# Decoupling the two spins with squares of Cholesky vectors: two C–H σ bonds of vinylborane

Vinylborane (C₂H₅B, SMILES C=CB, with its heavy atoms numbered from the left). Bond lengths in Å: C1–H4, C1–H5 1.08. We keep 4 electrons in 4 localized RHF/cc-pVDZ orbitals, and freeze the other 18. Filled in the mean field: 1 = σ(C1–H4), 2 = σ(C1–H5). Empty: 3 = σ*(C1–H4), 4 = σ*(C1–H5). The exchange integrals (pq|pq) listed below are rounded up, to keep the repulsion positive.

H = Σ h_pq E_pq + ½ Σ (pq|rs) (E_pq E_rs − δ_qr E_ps), where E_pq = a†_p↑ a_q↑ + a†_p↓ a_q↓. It is defined by these rounded integrals, in units of 10 millihartree, with h_pq = h_qp and (pq|rs) = (qp|rs) = (rs|pq). Any others are zero.
h11 = −220, h22 = −220, h33 = −130, h44 = −130, h12 = −14, h13 = −19, h14 = −5, h23 = −5, h24 = −19, h34 = −5
(11|11) = 71, (11|22) = 41, (11|33) = 64, (11|44) = 42, (22|22) = 71, (22|33) = 42, (22|44) = 65, (33|33) = 64, (33|44) = 42, (44|44) = 64
(12|12) = 2, (13|13) = 16, (14|14) = 3, (23|23) = 3, (24|24) = 16, (34|34) = 3
(11|12) = 2, (11|13) = 1, (11|23) = 3, (11|24) = 10, (22|12) = 2, (22|13) = 10, (22|14) = 3, (22|24) = 1, (33|12) = 1, (33|14) = −1, (33|23) = 2, (33|24) = 10, (44|12) = 1, (44|13) = 10, (44|14) = 2, (44|23) = −1
(12|13) = 1, (12|14) = 1, (12|23) = 1, (12|24) = 1, (12|34) = 1, (13|14) = 1, (13|23) = −1, (13|24) = 4, (13|34) = −1, (14|23) = 1, (14|24) = −1, (14|34) = 2, (23|24) = 1, (23|34) = 2, (24|34) = −1

Proved bounds are rounded outwards, and the gaps between them come from the printed numbers. Means, estimates and other approximate numbers below are rounded one at a time, so a list of them can miss its exact total in the last digit, and one that shows as zero may just be small. The bounds and gains that are used to compare choices come from unrounded coefficients, so a proof with rounded ones can differ from them. Choices that are combined are tuned again together, so their gains do not simply add.

The aim is to bound the lowest energy E of 4 electrons from below. Every level has a state with two electrons of each spin. One spin then has 6 states, against 36 for both together. So the plan is to pay for the repulsion between opposite spins with squares, and to solve what is left for each spin exactly.

## A trial state

H is small enough to diagonalize numerically, so we use the ground state and its energy to choose a short trial state, allowing up to seven configurations and 26 determinants in all. For an upper bound, mix these configurations, where |↑↓20⟩ means a†_1↑ a†_2↓ a†_3↑ a†_3↓ acting on the vacuum, and so on:
φ1 = |2200⟩
φ2 = |0220⟩
φ3 = |2002⟩
φ4 = |↑↑↓↓⟩ + |↑↓↑↓⟩ − 2|↑↓↓↑⟩ − 2|↓↑↑↓⟩ + |↓↑↓↑⟩ + |↓↓↑↑⟩
φ5 = |↑↓20⟩ − |↓↑20⟩
φ6 = |2020⟩
φ7 = |↑↓02⟩ − |↓↑02⟩
The determinant |2200⟩ has the energy −2·220 − 2·220 + 71 + 71 + 4·41 − 2·2 = −578. By the Slater–Condon rules, the lower triangle of ⟨φi|H + 578|φj⟩ is
φ1: 0
φ2: 16, 175
φ3: 16, 0, 175
φ4: −24, −18, −18, 2238
φ5: 2, −18, 0, −36, 356
φ6: 3, 2, 3, 6, −18, 237
φ7: 2, 0, −18, −36, 6, 0, 360
Take ψ = 100 φ1 − 9 φ2 − 9 φ3 + φ4 − φ5 − φ6 − φ7. Then ⟨ψ|H + 578|ψ⟩ = −32061 and ⟨ψ|ψ⟩ = 10179, so E ≤ −578 − 32061/10179 ≤ −581.14.

## The repulsion between the spins

For one spin, let δn1 be the occupation of orbital 1 less its value in φ1, let T12 = a†_1 a_2 + a†_2 a_1, and so on, and let X_pq be δn_p for p = q and T_pq for p < q. Then
H = −224 + H↑ + H↓ + C, with C = Σ (pq|rs) X_pq↑ X_rs↓.
Here H↑ has all the terms that act only on up electrons, along with the mean field of the down electrons in φ1, and likewise H↓. Eliminate δn4, since the δn add up to zero, and factorize C by Cholesky's method, each time taking the largest remaining diagonal element among the T that excite φ1. With the vectors rounded, and their weights lowered to keep the rest positive,
C = 15.8 L1↑ L1↓ + 14.9 L2↑ L2↓ + 2.8 L3↑ L3↓ + 2.3 L4↑ L4↓ + C′
L1 = T13 − 0.56 δn1 − 0.63 δn3 + 0.06 T12 + 0.06 T14 − 0.06 T23 + 0.25 T24 − 0.06 T34
L2 = T24 + 0.81 δn1 + 0.07 δn2 + 0.83 δn3 + 0.05 T12 − 0.08 T14 + 0.08 T23 − 0.05 T34
L3 = T14 − 0.18 δn1 + 0.38 δn2 − 0.5 δn3 + 0.35 T12 + 0.02 T13 + 0.4 T23 − 0.02 T24 + 0.7 T34
L4 = T23 + 1.13 δn1 + 0.2 δn2 + 0.82 δn3 + 0.25 T12 − 0.03 T13 + 0.01 T14 + 0.03 T24 + 0.51 T34
Exact elimination shows that the matrix of C′ is positive too, so C′ is a sum of more such terms.

## The plain squares

The square (L↑ + L↓)² shows that L↑ L↓ ≥ −½ L↑² − ½ L↓². Using this for every term cancels the repulsion within each spin too, and leaves each spin the one-electron operator
F = −196 − 42 δn1 − 42 δn2 + 39 δn3 + 41 δn4 − 7 T12 + T13 + T24 − 6 T34
Its lowest eigenvalue, rounded down and checked in exact arithmetic, gives Onsager's bound, E ≥ −224 − 2·196.03 = −616.06, which is about 34.92 below the upper bound. In φ1, each T_ia from a filled to an empty orbital has ⟨T_ia²⟩ = 1, so these squares have the mean Σ (ia|ia) = 16 + 3 + 3 + 16 = 38.

## Squares that nearly vanish

Let A be the anti-Hermitian partner of L, with a†_i a_a − a†_a a_i in place of each such T_ia, and no other terms. Then L + A annihilates φ1. For any w > 0 and any y,
w |L↑ + y A↑ + L↓/4w|² = ½ L↑ L↓ + w |L↑ + y A↑|² + L↓²/16w,
where |B|² = B†B, and the same square with the spins exchanged pays for the other half. The plain square has w = ¼ and y = 0. With y near 1, a larger w lowers φ1 less, but lowers the state that L excites more. Suppose that L has the weight K, and that the state excited by its first T lies Δ above φ1 in F. If nothing else mattered, the best values would be w = √(Δ² + K²)/4K and y = Δ/√(Δ² + K²), and would raise the bound by K + Δ − √(Δ² + K²).

That estimate takes each vector alone, and ignores all other states and terms. The last column is what each really adds to those above it, with every w and y tuned (computed, not proved).

| vector | K | Δ | estimated w | estimated gain | computed gain |
| --- | --- | --- | --- | --- | --- |
| L1 | 15.8 | 81 | 1.3 | 14.27 | 14.70 |
| L2 | 14.9 | 83 | 1.4 | 13.57 | 12.83 |
| L3 | 2.8 | 83 | 7.4 | 2.75 | 2.89 |
| L4 | 2.3 | 81 | 8.8 | 2.27 | 1.88 |

Treat L1, L2, L3 and L4, and keep the plain squares for the rest. Each spin is then left with the matrix F − Σ K (w |L + y A|² + L²/16w − ½ L²). Rounding can spoil the best w and y, so for a proof we tune them three times, with different safety margins, and keep the best rounded set.
Tuning gives (w, y) = (0.95, 0.92) for L1, (w, y) = (1.01, 0.97) for L2, (w, y) = (1.74, 1.04) for L3 and (w, y) = (1.6, 0.96) for L4. With one spin's occupations written in a row, the diagonal elements of its matrix are then about
1100: −179.6, 1010: −145.3, 0110: −160.3, 1001: −165.0, 0101: −145.9, 0011: −174.0
Its lowest eigenvector has a weight of about 0.96 on the mean field, and its lowest eigenvalue is at least −179.89. So E ≥ −224 − 2·179.89 = −583.78.

The lower bound is at most 2.64 below the upper bound. Evaluating each nonnegative part in ψ shows where that slack lies.

| part | slack |
| --- | --- |
| the squares for L1 | 0.32 |
| the squares for L2 | 0.25 |
| the squares for L3 | 0.30 |
| the squares for L4 | 0.19 |
| the plain squares for the rest of C | 0.61 |
| each spin's matrix, above its lowest eigenvalue | 0.96 |
| rounding of the total and of the rows above | 0.01 |

## Recentring

Each spin can now move away from the mean field without paying for the repulsion between the two spins' displacements. To make it pay, measure each X from a new centre x. Then
C = Σ (pq|rs) [(X↑ − x)_pq (X↓ − x)_rs + x_pq (X↑ + X↓ − x)_rs].
Treat the first term as before, with the same A, and give each spin its own linear term and half of the constant. The best centres are the means of the X in the lowest state, or mixture of states, that results.

In the present eigenvector, the largest means are about −0.08 for T13, −0.08 for T14 and −0.06 for T23. A numerical search leads to the centres −0.01 for δn1, −0.01 for δn2, 0.01 for δn3, 0.01 for δn4, −0.02 for T13, −0.01 for T14 and −0.01 for T24.
Tuning gives (w, y) = (1.1, 0.9) for L1, (w, y) = (1.08, 0.97) for L2, (w, y) = (1.27, 1.11) for L3 and (w, y) = (1.12, 0.98) for L4. With one spin's occupations written in a row, the diagonal elements of its matrix are then about
1100: −179.6, 1010: −139.1, 0110: −166.0, 1001: −167.9, 0101: −140.7, 0011: −175.4
Its lowest eigenvector has a weight of about 0.50 on the mean field, and its lowest eigenvalue is at least −179.65. So E ≥ −224 − 2·179.65 = −583.3.

The lower bound is at most 2.16 below the upper bound. Evaluating each nonnegative part in ψ shows where that slack lies.

| part | slack |
| --- | --- |
| the squares for L1 | 0.36 |
| the squares for L2 | 0.21 |
| the squares for L3 | 0.42 |
| the squares for L4 | 0.24 |
| the plain squares for the rest of C | 0.61 |
| each spin's matrix, above its lowest eigenvalue | 0.31 |
| rounding of the total and of the rows above | 0.01 |

## Result

So −583.30 ≤ E ≤ −581.14 is proved for this Hamiltonian. The window is 2.16 wide (about 22 millihartree), against the 3.14 by which the upper bound lies below the mean-field determinant. Diagonalizing in floating point gives E ≈ −581.29, which isn't part of the proof.

# The same method for 4 electrons in 4 orbitals of vinylborane with its C1–H4 and C1–H5 bonds stretched to 1.85 Å

Vinylborane (C₂H₅B, SMILES C=CB, with its heavy atoms numbered from the left), with its C1–H4 and C1–H5 bonds stretched from 1.08 to 1.85 Å. We keep 4 electrons in 4 localized RHF/cc-pVDZ orbitals, and freeze the other 18. Filled in the mean field: 1 = σ(C1–H4), 2 = σ(H4–C1–H5). Empty: 3 = σ*(C1–H4), 4 = σ*(C1–H5). The exchange integrals (pq|pq) listed below are rounded up, to keep the repulsion positive.

H = Σ h_pq E_pq + ½ Σ (pq|rs) (E_pq E_rs − δ_qr E_ps), where E_pq = a†_p↑ a_q↑ + a†_p↓ a_q↓. It is defined by these rounded integrals, in units of 5 millihartree, with h_pq = h_qp and (pq|rs) = (qp|rs) = (rs|pq). Any others are zero.
h11 = −350, h22 = −286, h33 = −255, h44 = −255, h12 = 6, h13 = −31, h14 = −26, h23 = −17, h24 = 24, h34 = −5
(11|11) = 98, (11|22) = 76, (11|33) = 89, (11|44) = 82, (22|22) = 75, (22|33) = 72, (22|44) = 80, (33|33) = 104, (33|44) = 66, (44|44) = 104
(12|12) = 20, (13|13) = 20, (14|14) = 14, (23|23) = 18, (24|24) = 24, (34|34) = 6
(11|12) = 2, (11|13) = 16, (11|14) = 13, (11|23) = 6, (11|24) = −14, (11|34) = −2, (22|12) = −4, (22|13) = 2, (22|14) = 2, (22|23) = 4, (33|12) = 16, (33|13) = 6, (33|14) = 7, (33|23) = −6, (33|24) = −18, (33|34) = −3, (44|12) = −18, (44|13) = 11, (44|14) = 7, (44|23) = 16, (44|24) = 4, (44|34) = −2
(12|13) = −1, (12|14) = −3, (12|23) = −10, (12|24) = −8, (12|34) = −1, (13|14) = 6, (13|23) = 13, (13|24) = −5, (13|34) = −4, (14|23) = 3, (14|24) = −12, (14|34) = −2, (23|34) = −5, (24|34) = 7

The aim is to bound the lowest energy E of 4 electrons from below. Every level has a state with two electrons of each spin. One spin then has 6 states, against 36 for both together.

## A trial state

H is small enough to diagonalize numerically, so we use the ground state and its energy to choose a short trial state, allowing up to seven configurations and 26 determinants in all. For an upper bound, mix these configurations, where |↑↓02⟩ means a†_1↑ a†_2↓ a†_4↑ a†_4↓ acting on the vacuum, and so on:
φ1 = |2200⟩
φ2 = |2002⟩
φ3 = |↑↓02⟩ − |↓↑02⟩
φ4 = |0220⟩
φ5 = |↑↓20⟩ − |↓↑20⟩
φ6 = |2020⟩
φ7 = |0202⟩
The determinant |2200⟩ has the energy −2·350 − 2·286 + 98 + 75 + 4·76 − 2·20 = −835. By the Slater–Condon rules, the lower triangle of ⟨φi|H + 835|φj⟩ is
φ1: 0
φ2: 24, 127
φ3: 24, −32, 350
φ4: 20, 0, 0, 184
φ5: −26, 0, 12, 42, 346
φ6: 18, 6, 0, 20, 54, 143
φ7: 14, 20, −44, 6, 0, 0, 204
Take ψ = 100 φ1 − 18 φ2 − 9 φ3 − 11 φ4 + 10 φ5 − 13 φ6 − 6 φ7. Then ⟨ψ|H + 835|ψ⟩ = −158247 and ⟨ψ|ψ⟩ = 11012, so E ≤ −835 − 158247/11012 ≤ −849.37.

## The repulsion between the spins

For one spin, let δn1 be the occupation of orbital 1 less its value in φ1, let T12 = a†_1 a_2 + a†_2 a_1, and so on, and let X_pq be δn_p for p = q and T_pq for p < q. Then
H = −325 + H↑ + H↓ + C, with C = Σ (pq|rs) X_pq↑ X_rs↓.
Eliminate δn4, since the δn add up to zero, and factorize C by Cholesky's method, each time taking the largest remaining diagonal element among the T that excite φ1. With the vectors rounded, and their weights lowered to keep the rest positive,
C = 23.8 L1↑ L1↓ + 18.8 L2↑ L2↓ + 8.9 L3↑ L3↓ + 7.3 L4↑ L4↓ + C′
L1 = T24 − 0.75 δn1 − 0.17 δn2 − 0.92 δn3 − 0.33 T12 − 0.21 T13 − 0.5 T14 + 0.29 T34
L2 = T13 + 0.07 δn1 − 0.52 δn2 − 0.51 δn3 − 0.14 T12 + 0.18 T14 + 0.69 T23 − 0.13 T34
L3 = T23 − 1.21 δn1 − 0.58 δn2 − 1.7 δn3 − 0.9 T12 + 0.07 T14 − 0.37 T34
L4 = T14 − 0.33 δn1 − 0.66 δn2 − 1.1 δn3 − 0.8 T12 + 0.02 T13 + 0.01 T23 − 0.01 T24 + 0.29 T34
Exact elimination shows that the matrix of C′ is positive too, so C′ is a sum of more such terms.

## The plain squares

The square (L↑ + L↓)² shows that L↑ L↓ ≥ −½ L↑² − ½ L↓². Using this for every term cancels the repulsion within each spin too, and leaves each spin the one-electron operator
F = −293 − 78 δn1 − 52.5 δn2 − 7 δn3 − 5 δn4 + 2.5 T12 + T23 − 2 T24 − 9.5 T34
Its lowest eigenvalue, rounded down and checked in exact arithmetic, gives Onsager's bound, E ≥ −325 − 2·293.1 = −911.2, which is about 61.83 below the upper bound. In φ1, each T_ia from a filled to an empty orbital has ⟨T_ia²⟩ = 1, so these squares have the mean Σ (ia|ia) = 20 + 14 + 18 + 24 = 76.

## Squares that nearly vanish

The last column is what each really adds to those above it, with every w and y tuned (computed, not proved).

| vector | K | Δ | estimated w | estimated gain | computed gain |
| --- | --- | --- | --- | --- | --- |
| L1 | 23.8 | 47.5 | 0.6 | 18.17 | 20.65 |
| L2 | 18.8 | 71 | 1.0 | 16.35 | 17.05 |
| L3 | 8.9 | 45.5 | 1.3 | 8.04 | 1.79 |
| L4 | 7.3 | 73 | 2.5 | 6.94 | 6.69 |

Treat L1, L2, L3 and L4, and keep the plain squares for the rest.
Tuning gives (w, y) = (0.37, 0.73) for L1, (w, y) = (0.39, 0.75) for L2, (w, y) = (0.3, 0.68) for L3 and (w, y) = (0.46, 0.99) for L4. With one spin's occupations written in a row, the diagonal elements of its matrix are then about
1100: −269.7, 1010: −257.0, 0110: −233.2, 1001: −259.1, 0101: −232.2, 0011: −238.3
Its lowest eigenvector has a weight of about 0.00 on the mean field, and its lowest eigenvalue is at least −270.07. So E ≥ −325 − 2·270.07 = −865.14.

The lower bound is at most 15.77 below the upper bound.

| part | slack |
| --- | --- |
| the squares for L1 | 2.99 |
| the squares for L2 | 2.91 |
| the squares for L3 | 2.55 |
| the squares for L4 | 1.63 |
| the plain squares for the rest of C | 2.18 |
| each spin's matrix, above its lowest eigenvalue | 3.50 |
| rounding of the total and of the rows above | 0.01 |

We also tried measuring each X in the squares from a new centre, found by a numerical search. A proof with the new centres raises the bound by only about 1.48, so keep the simpler one.

## Result

So −865.14 ≤ E ≤ −849.37 is proved for this Hamiltonian. The window is 15.77 wide (about 79 millihartree), against the 14.37 by which the upper bound lies below the mean-field determinant. Diagonalizing in floating point gives E ≈ −851.62, which isn't part of the proof.

# The same method for 4 electrons in 4 orbitals of vinylborane with its C1–H4 and C1–H5 bonds stretched to 2.20 Å

Vinylborane (C₂H₅B, SMILES C=CB, with its heavy atoms numbered from the left), with its C1–H4 and C1–H5 bonds stretched from 1.08 to 2.20 Å. We keep 4 electrons in 4 localized RHF/cc-pVDZ orbitals, and freeze the other 18. Filled in the mean field: 1 = sp(C1), 2 = σ(H4–C1–H5). Empty: 3 = σ*(H4–C1–H5), 4 = σ*(C1–H5). The exchange integrals (pq|pq) listed below are rounded up, to keep the repulsion positive.

H = Σ h_pq E_pq + ½ Σ (pq|rs) (E_pq E_rs − δ_qr E_ps), where E_pq = a†_p↑ a_q↑ + a†_p↓ a_q↓. It is defined by these rounded integrals, in units of 5 millihartree, with h_pq = h_qp and (pq|rs) = (qp|rs) = (rs|pq). Any others are zero.
h11 = −330, h22 = −249, h33 = −241, h44 = −244, h12 = 1, h13 = 36, h24 = 27
(11|11) = 99, (11|22) = 65, (11|33) = 72, (11|44) = 89, (22|22) = 66, (22|33) = 69, (22|44) = 65, (33|33) = 77, (33|44) = 69, (44|44) = 98
(12|12) = 15, (13|13) = 20, (14|14) = 12, (23|23) = 27, (24|24) = 17, (34|34) = 16
(11|13) = −24, (11|24) = −16, (22|13) = 1, (22|24) = 2, (33|13) = −1, (33|23) = 1, (33|24) = 4, (44|13) = −18, (44|23) = −1, (44|24) = −19
(12|14) = −4, (12|23) = 15, (12|34) = 14, (13|24) = 15, (14|23) = 6, (14|34) = −2, (23|34) = 17, (24|34) = −1

The aim is to bound the lowest energy E of 4 electrons from below. Every level has a state with two electrons of each spin. One spin then has 6 states, against 36 for both together.

## A trial state

H is small enough to diagonalize numerically, so we use the ground state and its energy to choose a short trial state, allowing up to seven configurations and 26 determinants in all. For an upper bound, mix these configurations, where |2200⟩ means a†_1↑ a†_1↓ a†_2↑ a†_2↓ acting on the vacuum, and so on:
φ1 = |2200⟩
φ2 = |2020⟩
φ3 = |↑↑↓↓⟩ + |↑↓↑↓⟩ − 2|↑↓↓↑⟩ − 2|↓↑↑↓⟩ + |↓↑↓↑⟩ + |↓↓↑↑⟩
φ4 = |0202⟩
φ5 = |0022⟩
φ6 = |0220⟩
φ7 = |2002⟩
The determinant |2200⟩ has the energy −2·330 − 2·249 + 99 + 66 + 4·65 − 2·15 = −763. By the Slater–Condon rules, the lower triangle of ⟨φi|H + 763|φj⟩ is
φ1: 0
φ2: 27, 45
φ3: −90, 84, 1476
φ4: 12, 0, 84, 167
φ5: 0, 12, −90, 27, 212
φ6: 20, 15, −6, 16, 17, 148
φ7: 17, 16, −6, 15, 20, 0, 144
Take ψ = 50 φ1 − 24 φ2 + 4 φ3 − 5 φ4 + 4 φ5 − 4 φ6 − 3 φ7. Then ⟨ψ|H + 763|ψ⟩ = −79299 and ⟨ψ|ψ⟩ = 3334, so E ≤ −763 − 79299/3334 ≤ −786.78.

## The repulsion between the spins

For one spin, let δn1 be the occupation of orbital 1 less its value in φ1, let T12 = a†_1 a_2 + a†_2 a_1, and so on, and let X_pq be δn_p for p = q and T_pq for p < q. Then
H = −295 + H↑ + H↓ + C, with C = Σ (pq|rs) X_pq↑ X_rs↓.
Eliminate δn4, since the δn add up to zero, and factorize C by Cholesky's method, each time taking the largest remaining diagonal element among the T that excite φ1. With the vectors rounded, and their weights lowered to keep the rest positive,
C = 26.8 L1↑ L1↓ + 19.9 L2↑ L2↓ + 10.6 L3↑ L3↓ + 5.7 L4↑ L4↓ + C′
L1 = T23 + 0.04 δn1 + 0.04 δn2 + 0.07 δn3 + 0.56 T12 + 0.22 T14 + 0.63 T34
L2 = T13 − 0.3 δn1 + 0.95 δn2 + 0.85 δn3 + 0.75 T24
L3 = T14 − 0.02 δn1 − 0.02 δn2 − 0.04 δn3 − 0.68 T12 + 0.01 T23 − 0.53 T34
L4 = T24 + 1.29 δn1 + 1.17 δn2 + 1.78 δn3 + 0.01 T13 − 0.17 T34
Exact elimination shows that the matrix of C′ is positive too, so C′ is a sum of more such terms.

## The plain squares

The square (L↑ + L↓)² shows that L↑ L↓ ≥ −½ L↑² − ½ L↓². Using this for every term cancels the repulsion within each spin too, and leaves each spin the one-electron operator
F = −272 − 75 δn1 − 49.5 δn2 − 29 δn3 − 7.5 δn4 + T12 − 4 T13 + T24
Its lowest eigenvalue, rounded down and checked in exact arithmetic, gives Onsager's bound, E ≥ −295 − 2·272.37 = −839.74, which is about 52.96 below the upper bound. In φ1, each T_ia from a filled to an empty orbital has ⟨T_ia²⟩ = 1, so these squares have the mean Σ (ia|ia) = 20 + 12 + 27 + 17 = 76.

## Squares that nearly vanish

The last column is what each really adds to those above it, with every w and y tuned (computed, not proved).

| vector | K | Δ | estimated w | estimated gain | computed gain |
| --- | --- | --- | --- | --- | --- |
| L1 | 26.8 | 20.5 | 0.3 | 13.56 | 12.76 |
| L2 | 19.9 | 46 | 0.6 | 15.78 | 16.54 |
| L3 | 10.6 | 67.5 | 1.6 | 9.77 | 6.20 |
| L4 | 5.7 | 42 | 1.9 | 5.31 | 1.29 |

Treat L1, L2, L3 and L4, and keep the plain squares for the rest.
Tuning gives (w, y) = (0.26, 0.32) for L1, (w, y) = (0.43, 0.7) for L2, (w, y) = (0.46, 0.94) for L3 and (w, y) = (0.4, 0.67) for L4. With one spin's occupations written in a row, the diagonal elements of its matrix are then about
1100: −252.7, 1010: −253.6, 0110: −241.3, 1001: −240.6, 0101: −216.9, 0011: −236.1
Its lowest eigenvector has a weight of about 0.47 on the mean field, and its lowest eigenvalue is at least −253.99. So E ≥ −295 − 2·253.99 = −802.98.

The lower bound is at most 16.20 below the upper bound.

| part | slack |
| --- | --- |
| the squares for L1 | 3.71 |
| the squares for L2 | 1.44 |
| the squares for L3 | 2.06 |
| the squares for L4 | 3.02 |
| the plain squares for the rest of C | 2.86 |
| each spin's matrix, above its lowest eigenvalue | 3.10 |
| rounding of the total and of the rows above | 0.01 |

We also tried measuring each X in the squares from a new centre, found by a numerical search. A proof with the new centres raises the bound by only about 2.10, so keep the simpler one.

## Result

So −802.98 ≤ E ≤ −786.78 is proved for this Hamiltonian. The window is 16.20 wide (about 81 millihartree), against the 23.78 by which the upper bound lies below the mean-field determinant. Diagonalizing in floating point gives E ≈ −787.15, which isn't part of the proof.